Particular solutions in a notched heptagon

The vertices are A(0, 0), B(1, 0), C(6, 1), D(4, 3), E(2, 3), F(0, 1) and G(3, 2), anticlockwise. Enclose the lowest eigenvalues of the continuum −∇² with hard walls.

Bounds are rounded outwards (lower ones down, upper ones up), and the relative error ε is rounded up.

In polar coordinates about a corner, with θ = 0 on the next side and continuous across the polygon, write [ν] = J_ν(1.91r) sin νθ. If ν is a multiple of 180°/angle, this vanishes on both adjacent sides. The sum u of the terms below solves −∇²u = 1.91²u exactly, and is fitted to be small on the walls. Every fit starts from an accurate finite-element estimate of the level.

corner | angle | terms | r, θ at (4, 1.6) | value there
A | 33.69° | −0.28[5.343] | 4.308, 21.8° | −0.054
B | 168.69° | −0.55[1.067] − 0.19[2.134] − 0.54[3.201] | 3.400, 16.8° | 0.046
C | 56.31° | 0.36[3.197] | 2.088, 28.3° | 0.147
D | 135° | 0.76[4/3] − 0.04[8/3] | 1.400, 90.0° | 0.348
E | 135° | 0.1[4/3] + 1.24[8/3] | 2.441, 100.0° | −0.464
F | 26.57° | −1.52[6.776] | 4.045, −9.9° | 0.450
G | 344.74° | 0.99[0.522] + 0.51[1.044] + 0.36[2.089] + 0.16[2.611] − 0.09[3.133] − 0.03[3.655] | 1.077, 124.5° | 0.524

side | u at its midpoint, corner by corner | proved bound on its size along the side
AB | 0.0030 + 0.1652 − 0.1311 − 0.0002 − 0.0388 = −0.0019 | 0.012
BC | −0.071 − 0.140 − 0.092 + 0.298 = −0.005 | 0.033
CD | 0.054 + 0.073 + 0.007 + 0.250 − 0.363 = 0.021 | 0.041
DE | 0.059 + 0.110 − 0.016 − 0.367 + 0.233 = 0.019 | 0.058
EF | 0.012 + 0.162 − 0.024 − 0.102 − 0.064 = −0.016 | 0.031
FG | 0.025 − 0.216 − 0.081 − 0.168 + 0.474 = 0.034 | 0.035
GA | −0.332 − 0.058 − 0.188 + 0.559 + 0.003 = −0.016 | 0.050

On the disc of radius 0.95 about (4, 1.6), the angular mean of u is 0.997 J₀(1.91r), whose square integrates to 0.997²π×0.95²(J₀² + J₁²), with J₀ = 0.332 and J₁ = 0.582 at the rim. So ‖u‖ ≥ 1.12. Then ε = (wall maximum)√area/‖u‖ ≤ 0.058√10/1.12 ≤ 0.17, and Moler–Payne puts a level between 1.91²/(1 ± ε), in [3.11, 4.40]. It is λ₁, since finite elements prove λ₂ ≥ 7.20. Longer sums, with the wavenumber refitted, give:

terms | relative error ε | lower | upper | time
24 | 0.065 | 3.45 | 3.94 | 0.6 s
32 | 0.0085 | 3.664 | 3.727 | 0.6 s
40 | 0.0019 | 3.688 | 3.703 | 0.6 s
48 | 0.00068 | 3.6930 | 3.6981 | 0.7 s

With one corner left out and all 40 terms placed at the others, ε is useless without G (ν = 0.522), 0.056 without D (ν = 4/3), 0.0065 without E (ν = 4/3), 0.0025 without C (ν = 3.197), 0.0019 without A (ν = 5.343), 0.0018 without F (ν = 6.776) and 0.0012 without B (ν = 1.067).

Higher levels are enclosed in the same way, and numbered by finite-element bounds on their neighbours.

level | the one before ≤ | the next ≥ | ε, 48 terms | enclosure
2 | 3.70 | 7.89 | 0.00037 | 7.3152 to 7.3207
3 | 7.32 | 10.0 | 0.0015 | 8.176 to 8.202
4 | 8.19 | 10.8 | 0.0033 | 10.211 to 10.280